Density-matrix bounds for HBC⁻ as the B–H bond stretches, (7e, 7o)

The model geometry is linear, with these bond lengths in Å: B–C 1.40; B–H 1.21. From there B–H is set to r = 1, 1.21, 1.5, 1.8, 2.1 and 2.4 Å, the pieces moving rigidly. At each point H is the Coulomb Hamiltonian of 7 electrons in the 7 natural orbitals of a ²A₁ CASSCF/STO-3G solution, with 3 inner orbitals (3 a₁) kept full. This finite model is defined by its integrals in double precision, and its lower bounds say nothing about the continuum.

Orbitals at 1.21 Å (C2v labels; main atomic weights):
1 (a₁): σ(B–C); C 2s 51%, B 2s 21%
2 (b₁), 3 (b₂): π(B–C); C 2p 56%, B 2p 44%
4 (a₁): σ on C; C 2p 70%, C 2s 24%
5 (b₁), 6 (b₂): π*(B–C); B 2p 56%, C 2p 44%
7 (a₁): σ*(B–C); B 2s 47%, C 2p 22%, C 2s 20%

E(r) is H's lowest doublet eigenvalue, in millihartree (mEh) from −61.920 hartree. The correlation energy will mean its depth below Φ, the high-spin determinant of these orbitals with most weight in that state. How do the lower bounds hold up along this path, and what do they prove about its shape?

Energy bounds are rounded outwards (lower ones down, upper ones up). The gaps and percentages that follow come from the printed numbers.

⟨H⟩ is linear in the one- and two-electron density matrices (the moments), so its minimum under conditions that every state obeys is a lower bound, here certified in interval arithmetic. The minimizing moments are called the optimum. With annihilators a, occupations n = a†a and their total N, ⟨B†B⟩ ≥ 0 for any linear combination B of monomials aa (D), a†a† (Q) or a†a (G). For aaa (T1) or a†aa (T2), the three-electron terms cancel in ⟨B†B + BB†⟩ ≥ 0. With S_z = S = 1/2, the sum rules are ⟨X(N↑ − 4)⟩ = ⟨X(N↓ − 3)⟩ = ⟨XS₊⟩ = 0 for X = 1 or a†a.

Full CI gives the trial state Ψ (²A₁), which is numerically exact, so the gaps below are the lower bounds' own slack.
r | natural occupations | weight of Φ | correlation energy | E ≤
1 Å | 1.97 1.88 1.88 1.01 0.12 0.12 0.02 | 0.86 | 150 | −136.638
1.21 Å | 1.97 1.88 1.88 1.01 0.12 0.12 0.02 | 0.86 | 150 | −149.98
1.5 Å | 1.97 1.88 1.88 1.01 0.12 0.12 0.03 | 0.86 | 151 | −101.88
1.8 Å | 1.97 1.88 1.88 1.01 0.12 0.12 0.03 | 0.86 | 153 | −30.09
2.1 Å | 1.97 1.88 1.88 1.01 0.12 0.12 0.03 | 0.85 | 155 | 39.70
2.4 Å | 1.96 1.87 1.87 1.01 0.13 0.13 0.04 | 0.85 | 157 | 98.40

Lower bounds, with each gap as a share of the correlation energy:
r | DQ | DQG | DQG+T1 | DQG+T1+T2
1 Å | −829 (462%) | −161.0 (16%) | −148.34 (7.8%) | −138.632 (1.3%)
1.21 Å | −842 (461%) | −175.6 (17%) | −162.33 (8.2%) | −152.05 (1.4%)
1.5 Å | −800 (462%) | −129.7 (18%) | −115.42 (9.0%) | −104.13 (1.5%)
1.8 Å | −739 (463%) | −60.4 (20%) | −45.05 (9.8%) | −32.64 (1.7%)
2.1 Å | −684 (467%) | 6.8 (21%) | 23.17 (11%) | 36.61 (2.0%)
2.4 Å | −641 (471%) | 62.7 (23%) | 80.05 (12%) | 94.21 (2.7%)
mean seconds | 0.09 | 0.2 | 0.3 | 2.3

Next is the DQG optimum, uncertified. An eigenvalue is the least value of a condition's mean square over B with coefficients of norm 1 (– if above −10⁻⁵). At every point another doublet is so close that the optimum may resemble a mixture of states.
r | DQG gap | largest difference from Ψ's occupations | T1 eigenvalue | T2 eigenvalue | gap closed by T1
1 Å | 24.362 | 0.36 | −0.026 | −0.029 | 52%
1.21 Å | 25.62 | 0.40 | −0.027 | −0.029 | 52%
1.5 Å | 27.82 | 0.45 | −0.028 | −0.030 | 51%
1.8 Å | 30.31 | 0.50 | −0.030 | −0.032 | 51%
2.1 Å | 32.9 | 0.53 | −0.032 | −0.034 | 50%
2.4 Å | 35.7 | 0.57 | −0.033 | −0.037 | 49%

At 1.21 Å, Ψ has the leading weights |2221000⟩ 0.861, |2021200⟩ 0.027, |2201020⟩ 0.027 (digits are occupations of that point's natural orbitals, in order). The DQG optimum violates T2, for example on orbitals 2, 3 [π(B–C)] and 5, 6 [π*(B–C)]. Take B₁ = a†₂↑a₃↓a₃↑ and B₂ = a†₅↑a₆↑a₃↓ (braces are anticommutators).
rounded mean of | Ψ | DQG
{B₁†, B₁} = (1−n₂↑)n₃↑n₃↓ + n₂↑(1−n₃↑)(1−n₃↓) = n₂↑ − n₂↑n₃↑ − n₂↑n₃↓ + n₃↑n₃↓ | 0.065 | 0.076
{B₂†, B₂} = n₃↓(1−n₅↑)n₆↑ + (1−n₃↓)n₅↑(1−n₆↑) | 0.026 | 0.013
{B₁†, B₂} = −[n₃↓ + (1−n₃↓)]a†₃↑a†₅↑a₆↑a₂↑ = −a†₃↑a†₅↑a₆↑a₂↑ | 0.038 | 0.053
In the last column the cross term's size exceeds the Cauchy–Schwarz limit √(0.076×0.013) = 0.031. For B = B₁ − 2B₂, ⟨B†B + BB†⟩ = 0.076 + 4×0.013 − 4×0.053 = −0.084, against 0.017 in Ψ. Alone, this 2×2 block gains next to nothing.

That optimum also violates T1, for example on orbitals 2 [π(B–C)] and 5 [π*(B–C)]. For B = a₅↑a₂↓a₂↑, {B†, B} = n₂↑n₂↓n₅↑ + (1−n₂↑)(1−n₂↓)(1−n₅↑) = 1 − n₂↑ − n₂↓ − n₅↑ + n₂↑n₂↓ + n₂↑n₅↑ + n₂↓n₅↑ has the mean 0.002 in Ψ, but −0.008 in that optimum. Alone, this inequality gains next to nothing.

At 2.4 Å, where the DQG gap is largest in mEh, Ψ has the leading weights |2221000⟩ 0.848, |2021200⟩ 0.028, |2201020⟩ 0.028. The DQG optimum violates T2, for example on orbitals 2, 3 [π(B–C)] and 5, 6 [π*(B–C)]. Take B₁ = a†₂↑a₃↓a₃↑ and B₂ = a†₅↑a₆↑a₃↓.
rounded mean of | Ψ | DQG
{B₁†, B₁} = (1−n₂↑)n₃↑n₃↓ + n₂↑(1−n₃↑)(1−n₃↓) = n₂↑ − n₂↑n₃↑ − n₂↑n₃↓ + n₃↑n₃↓ | 0.070 | 0.075
{B₂†, B₂} = n₃↓(1−n₅↑)n₆↑ + (1−n₃↓)n₅↑(1−n₆↑) | 0.027 | 0.012
{B₁†, B₂} = −[n₃↓ + (1−n₃↓)]a†₃↑a†₅↑a₆↑a₂↑ = −a†₃↑a†₅↑a₆↑a₂↑ | −0.040 | −0.054
In the last column the cross term's size exceeds the Cauchy–Schwarz limit √(0.075×0.012) = 0.030. For B = B₁ + 2B₂, ⟨B†B + BB†⟩ = 0.075 + 4×0.012 − 4×0.054 = −0.093, against 0.018 in Ψ. Alone, this 2×2 block gains next to nothing.

That optimum also violates T1, for example on orbitals 2 [π(B–C)] and 5 [π*(B–C)]. For B = a₅↑a₂↓a₂↑, {B†, B} = n₂↑n₂↓n₅↑ + (1−n₂↑)(1−n₂↓)(1−n₅↑) = 1 − n₂↑ − n₂↓ − n₅↑ + n₂↑n₂↓ + n₂↑n₅↑ + n₂↓n₅↑ has the mean 0.003 in Ψ, but −0.010 in that optimum. Alone, this inequality gains next to nothing.

One point's lower bound and another's upper bound enclose E(2.4 Å) − E(1.21 Å), which the trial energies put at 248.38.
conditions | at least | at most | width over that
DQG | 62.7 − (−149.98) = 212.68 | 98.40 − (−175.6) = 274 | 25%
DQG+T1 | 80.05 − (−149.98) = 230.03 | 98.40 − (−162.33) = 260.73 | 12%
DQG+T1+T2 | 94.21 − (−149.98) = 244.19 | 98.40 − (−152.05) = 250.45 | 2.5%
DQG+T1 proves that 1.21 Å is the lowest of these points in this orbital space, whereas DQG cannot rule out 1 Å.